Smearing bounds for an electron gas in two bands

Point charges Z fill space on a rigid background of charge density −3/(4πr_s³), with Coulomb forces, in Hartree units. We bound the ground-state energy per particle, ε, at r_s = 0.3, 2, 20 and 40.

Species | Fixed share | Z | Principal masses | Statistics
A | 0.3 | 1 | 1, 1, 5 | Fermi, eight flavours
B | 0.7 | 1 | 4, 4, 8 | Fermi, four flavours

Bounds are rounded outwards (lower ones down, upper ones up), and each species' trial energy is rounded up. Gaps come from the printed numbers.

Following Lieb and Narnhofer, smear each charge over a radius R, with a share Q(y) of it within yR. By Newton's theorem that lowers the repulsion, and with the self-energies Z²α/R added the electrostatic energy is positive. Here α = (1 + ∫₀¹Q²/y² dy)/2. The background costs ZβR²/(2r_s³) more, with β = ∫₀¹y² dQ. The best R = r_s∛(Zα/β) bounds the potential energy by −cZ^(5/3)/r_s, where c = (3/2)∛(α²β).

(a) The density ∝ y(1 + 3y³)(1 − y³) has Q = (35/33)y⁴ + (40/33)y⁷ − (14/11)y¹⁰, so Q²/y² = (1225/1089)y⁶ + (2800/1089)y⁹ − (1340/1089)y¹² − (1120/363)y¹⁵ + (196/121)y¹⁸. Then 2α = 1 + 175/1089 + 280/1089 − 1340/14157 − 70/363 + 196/2299 = 36330/29887, and β = 70/99 + 280/297 − 35/33 = 175/297. So ∛(α/β) = 1.010 and c ≤ 0.9024.

(b) The density ∝ (1 + 3y)(1 − y) has Q = (10/7)y³ + (15/7)y⁴ − (18/7)y⁵, so Q²/y² = (100/49)y⁴ + (300/49)y⁵ − (135/49)y⁶ − (540/49)y⁷ + (324/49)y⁸. Then 2α = 1 + 20/49 + 50/49 − 135/343 − 135/98 + 36/49 = 955/686, and β = 6/7 + 10/7 − 90/49 = 22/49. So ∛(α/β) = 1.157 and c ≤ 0.9022.

(c) The density ∝ y(1 + 5y)(1 − y⁶) has Q = (55/153)y⁴ + (220/153)y⁵ − (22/153)y¹⁰ − (100/153)y¹¹, so Q²/y² = (3025/23409)y⁶ + (24200/23409)y⁷ + (48400/23409)y⁸ − (2420/23409)y¹² − (20680/23409)y¹³ − (44000/23409)y¹⁴ + (484/23409)y¹⁸ + (4400/23409)y¹⁹ + (10000/23409)y²⁰. Then 2α = 1 + 3025/163863 + 3025/23409 + 48400/210681 − 2420/304317 − 10340/163863 − 8800/70227 + 484/444771 + 220/23409 + 10000/491589 = 441449305/364267449, and β = 110/459 + 1100/1071 − 55/459 − 1100/1989 = 24805/41769. So ∛(α/β) = 1.007 and c ≤ 0.9029.

The uniform ball has α = β = 3/5 and c = 9/10, the best of these. Ideal Fermi seas, with the masses' geometric mean, bound the kinetic energy by (0.3 × 0.114919 + 0.7 × 0.108889)/r_s² = 0.110698/r_s². From above, fermions take the best of a Fermi sea, a polarized one and a polarized determinant of Gaussians on a bcc lattice. The species are either mixed but independent, or apart in neutral domains, and the table has each one's energy per particle.

r_s | 0.3 | 2 | 20 | 40
ε ≥, (a) | −1.779 | −0.4236 | −0.04485 | −0.02250
ε ≥, (b) | −1.778 | −0.4235 | −0.04484 | −0.02249
ε ≥, (c) | −1.780 | −0.4238 | −0.04487 | −0.02251
ε ≥, uniform balls | −1.771 | −0.4224 | −0.04473 | −0.02244
A mixed | 0.668 (sea) | −0.0679 (polarized) | −0.02212 (crystal) | −0.01220 (crystal)
B mixed | 0.145 (sea) | −0.1969 (crystal) | −0.03334 (crystal) | −0.01761 (crystal)
ε ≤, mixed | 0.302 | −0.1582 | −0.02997 | −0.01598
A apart | 1.939 (sea) | −0.0724 (sea) | −0.03042 (crystal) | −0.01730 (crystal)
B apart | 0.336 (sea) | −0.2078 (crystal) | −0.03713 (crystal) | −0.01969 (crystal)
ε ≤, apart | 0.817 | −0.1671 | −0.03511 | −0.01897
best gap/(0.9/r_s) | 69% | 57% | 21% | 15%